Charge transfer with four strictly correlated electrons on 7 sites of a honeycomb lattice

A finite lattice model has four electrons, at most one per site. Along two unit vectors at 60°, the sites are A (3,0), B (2,1), C (0,2), D (2,2), E (3,2), F (0,3), G (1,3):

      A
     B
  C   D E
   F G

The gate-screened pair energy 120(1/r − 1/√(r² + 4)) is rounded to w = 66, 24, 18, 9, 7 at squared distances r² = 1, 3, 4, 7, 9. For 0 ≤ x ≤ 0.7 the mean occupations are ρ = A 0.9 − x, B 1 − x, C 0.3 + x, D 0.7, E 0.4, F 0.3 + x, G 0.4. A plan is a mixture of configurations (lists of occupied sites) with these means, and V(x) is the least mean repulsion of any plan.

The pair energies are
   B  C  D  E  F  G
A 66  9 24 18  7  9
B    24 66 24 18 24
C       18  7 66 24
D          66 24 66
E              9 24
F                66

Lower bounds. For a potential u on the sites, let c be the least of repulsion minus summed u over the 35 configurations. Averaging over a plan gives V(x) ≥ c + Σ u_i ρ_i(x), a line of slope u_C + u_F − u_A − u_B. Each u below is optimal at the stated x, and a configuration that attains c is in brackets.
1. At x = 0, u = (40, 107, 2, 128, 38, 0, 50) has c = 207 − 277 = −70 (ABCD) and Σuρ = 268.4 − 145x, so V ≥ 198.4 − 145x.
2. At x = 0.7, u = (0, 68, 99, 110, 42, 137, 116) has c = 148 − 346 = −198 (ACDF) and Σuρ = 279 + 168x, so V ≥ 81 + 168x.
3. Lines 1 and 2 cross at x ≈ 0.38, where u = (0, 68, 11, 93, 2, 49, 51) has c = 205 − 210 = −5 (ABDF) and Σuρ = 172.3 − 8x, so V ≥ 167.3 − 8x.
4. Lines 1 and 3 cross at x ≈ 0.23, where u = (0, 59, 2, 84, 2, 8, 10) has c = 205 − 151 = 54 (ABDF) and Σuρ = 125.6 − 49x, so V ≥ 179.6 − 49x.
5. Lines 2 and 3 cross at x ≈ 0.49, where u = (0, 68, 51, 133, 42, 89, 91) has c = 148 − 273 = −125 (ACDF) and Σuρ = 256.3 + 72x, so V ≥ 131.3 + 72x.
6. Lines 1 and 4 cross at x ≈ 0.20, where u = (40, 103, 2, 124, 38, 0, 46) has c = 207 − 269 = −62 (ABCD) and Σuρ = 260 − 141x, so V ≥ 198 − 141x.
7. Lines 2 and 5 cross at x ≈ 0.52, where u = (0, 68, 76, 133, 42, 114, 116) has c = 148 − 323 = −175 (ACDF) and Σuρ = 281.3 + 122x, so V ≥ 106.3 + 122x.

Upper bounds. At both ends, and wherever the highest line changes, a plan attains it:
x = 0: 0.3 ABDF + 0.3 ABEG + 0.2 ABCD + 0.1 ABDG + 0.1 BCDE costs 0.3·205 + 0.3·165 + 0.2·207 + 0.1·255 + 0.1·205 = 198.4.
Lines 1 and 6, x = 0.4/4 = 0.1: 0.4 ABDF + 0.2 ABEG + 0.1 ABCD + 0.1 ACDG + 0.1 BCDE + 0.1 BCEG costs 0.4·205 + 0.2·165 + 0.1·207 + 0.1·150 + 0.1·205 + 0.1·127 = 183.9.
Lines 6 and 4, x = 18.4/92 = 0.2: 0.5 ABDF + 0.3 BCEG + 0.1 ACDE + 0.1 ACDG costs 0.5·205 + 0.3·127 + 0.1·142 + 0.1·150 = 169.8.
Lines 4 and 3, x = 12.3/41 = 0.3: 0.3 ABDF + 0.3 BCEG + 0.2 ACDF + 0.1 ACDG + 0.1 BDEF costs 0.3·205 + 0.3·127 + 0.2·148 + 0.1·150 + 0.1·207 = 164.9.
Lines 3 and 5, x = 36/80 = 0.45: 0.35 ACDF + 0.15 BCDF + 0.15 BCEG + 0.15 BEFG + 0.1 ACDG + 0.1 BDEF costs 0.35·148 + 0.15·216 + 0.15·127 + 0.15·165 + 0.1·150 + 0.1·207 = 163.7.
Lines 5 and 7, x = 25/50 = 0.5: 0.3 ACDF + 0.2 BCDF + 0.2 BEFG + 0.1 ACDG + 0.1 BCEG + 0.1 CDEF costs 0.3·148 + 0.2·216 + 0.2·165 + 0.1·150 + 0.1·127 + 0.1·190 = 167.3.
Lines 7 and 2, x = 25.3/46 = 0.55: 0.35 ACDF + 0.15 BCDF + 0.15 BCEG + 0.15 BEFG + 0.1 CDEF + 0.1 CDFG costs 0.35·148 + 0.15·216 + 0.15·127 + 0.15·165 + 0.1·190 + 0.1·264 = 173.4.
x = 0.7: 0.3 BCDF + 0.3 CEFG + 0.2 ACDF + 0.1 CDEF + 0.1 CDFG costs 0.3·216 + 0.3·196 + 0.2·148 + 0.1·190 + 0.1·264 = 198.6.
Mixing neighbouring plans attains it in between, so V is exact throughout. Its greatest sag below its end-to-end chord is 34.83, and relative to that the largest gap was 58% with 2 lines, 9.3% with 3 or 4 and 3.4% with 5 or 6.

At a kink two potentials are optimal, so their difference stops a combination of counts n from fluctuating:
x | slope | in every optimal plan
0.1 | −145 → −141 | n(BDG) = 2
0.2 | −141 → −49 | 12n(F) + 10n(C) + n(EG) − n(B) = 11, and also n(CF) = 1
0.3 | −49 → −8 | 32n(FG) − 9n(AE) = 23
0.45 | −8 → 72 | n(AB) = 1
0.5 | 72 → 122 | n(CFG) = 2
0.55 | 122 → 168 | n(CF) − n(D) = 1
For any bias b between −141 and −49, V(x) − bx is least at x = 0.2.